Effective mass along ∇z from the ground state's density, in a tetragonal lattice with space group P4̄2₁m

In the infinite continuum, H = −∇² + (∇²√ρ)/√ρ has ground state √ρ, where

ρ = 1 + 0.15 C₁ − 0.25 C₂ − 0.15 C₃
C₁ = cos z
C₂ = cos x sin z − cos y sin z
C₃ = sin 2x sin y − sin x sin 2y

The coordinates are the phases of the reciprocal basis vectors, in which ∇² = ∂x² + ∂y² + 1.5∂z². For small k along ∇z the lowest band is φ|k|². Bound φ = m/m*, which is also a mean-field condensate's superfluid fraction at this density.

Bounds are rounded outwards (lower ones down, upper ones up). Percentages come from the printed numbers.

For periodic u, the state √ρ exp(iκ(z + u)) has energy κ²J, where J = ⟨ρ|∇(z + u)|²⟩ is a mean over the cell. The best u is exact to order κ², so φ = min J/1.5. Subdividing the cell proves 0.39 ≤ ρ ≤ 1.61, so φ ≥ 0.39. By Cauchy–Schwarz, any conserved current also gives a lower bound. A uniform one gives φ ≥ 1/⟨1/ρ⟩ ≥ 0.93, and straight streamlines (Leggett) the mean of each line's harmonic mean, φ ≥ 0.95. At fixed z, ρ averages to 1 + 0.15 cos z, so the best u(z) gives the harmonic mean of that, φ ≤ 0.989.

Any u has a residual r = ∇·ρ∇(z + u), and correcting it would lower J by exactly ⟨r (−∇·ρ∇)⁻¹ r⟩. Replacing ρ there by its extremes puts the minimum between J − R/0.39 and J − R/1.61, where R = ⟨r (−∇²)⁻¹ r⟩. These eleven waves are needed, with −∇²f = tf:

wave | t | mean square
f₁ = sin z | 1.5 | 1/2
f₂ = cos x cos z − cos y cos z | 2.5 | 1/2
f₃ = cos x − cos y | 1 | 1
f₄ = sin x sin y cos z | 3.5 | 1/8
f₅ = sin 2z | 6 | 1/2
f₆ = sin 2x sin y sin z − sin x sin 2y sin z | 6.5 | 1/4
f₇ = cos x cos 2z − cos y cos 2z | 7 | 1/2
f₈ = cos x cos y sin 2z | 8 | 1/8
f₉ = sin 2x sin 2y cos z | 9.5 | 1/8
f₁₀ = cos 2x sin 2z + cos 2y sin 2z | 10 | 1/2
f₁₁ = sin 3x sin y cos z + sin x sin 3y cos z | 11.5 | 1/4

∇z·∇C₁ = −1.5 f₁, ∇z·∇C₂ = 1.5 f₂ and ∇z·∇C₃ = 0. So u = 0 has r = −0.225 f₁ − 0.375 f₂ and R = 0.225²×(1/2)/1.5 + 0.375²×(1/2)/2.5 ≈ 0.04500, giving 0.923 ≤ φ ≤ 0.982, which gains nothing from below. Next vary u in f₁ and f₂.

−∇·(C₁∇f₁) = (3/2) f₅
−∇·(C₂∇f₁) = −(3/2) f₇
−∇·(C₃∇f₁) = (3/2) f₆
−∇·(C₁∇f₂) = (1/2) f₃ + 2 f₇
−∇·(C₂∇f₂) = (3/2) f₅ − 4 f₈ + (5/4) f₁₀
−∇·(C₃∇f₂) = (1/2) f₄ − (7/2) f₉ + (9/4) f₁₁

With coefficients c₁ and c₂, J = 1.5 + 0.225 c₁ + 0.375 c₂ + 0.75 c₁² + 1.25 c₂². Near its minimum, u = −0.15 f₁ − 0.15 f₂ has J ≈ 1.45500 and
r = 0.01125 f₃ − 0.01125 f₄ − 0.0225 f₅ − 0.03375 f₆ + 0.10125 f₇ + 0.15 f₈ + 0.07875 f₉ − 0.046875 f₁₀ − 0.050625 f₁₁.
Then R ≈ 0.00155 (its largest parts being 47% from f₇, 23% from f₈ and 8.2% from f₃), so 0.9673 ≤ φ ≤ 0.9694. The best u has the symmetry of ∇z·∇ρ, and all such waves up to a cutoff give:

symmetrized waves in u | J/1.5 ≤ | φ ≥ | φ ≤ | width/(1 − φ) | time
4 with t ≤ 2.5 | 0.9700 | 0.9674 | 0.9694 | 6.4% | 4 ms
9 with t ≤ 6 | 0.9699 | 0.9675 | 0.9694 | 6.1% | 4 ms
20 with t ≤ 10 | 0.96897 | 0.96873 | 0.96891 | 0.58% | 13 ms
45 with t ≤ 18.5 | 0.968869 | 0.968843 | 0.968863 | 0.064% | 2 ms
102 with t ≤ 33.5 | 0.96885723 | 0.96885616 | 0.96885697 | 0.0026% | 4 ms

So 1.03214409 ≤ m*/m ≤ 1.03214496. Second order in ρ − 1 gives 1 − 0.04500/1.5, which is provably too high, by about 3.7% of 1 − φ. Along ∇x, φ lies in [0.9876, 0.9877], so that direction is lighter.

Changing the modulation gives:

ρ | second order | certified φ
1 + 0.075 C₁ − 0.125 C₂ − 0.075 C₃ | 0.9925 | [0.9924, 0.9925]
1 − 0.25 C₂ − 0.15 C₃ | 0.9813 | [0.9806, 0.9807]
1 + 0.15 C₁ − 0.15 C₃ | 0.9888 | [0.9886, 0.9887]
1 + 0.15 C₁ − 0.25 C₂ | 0.9700 | [0.9690, 0.9691]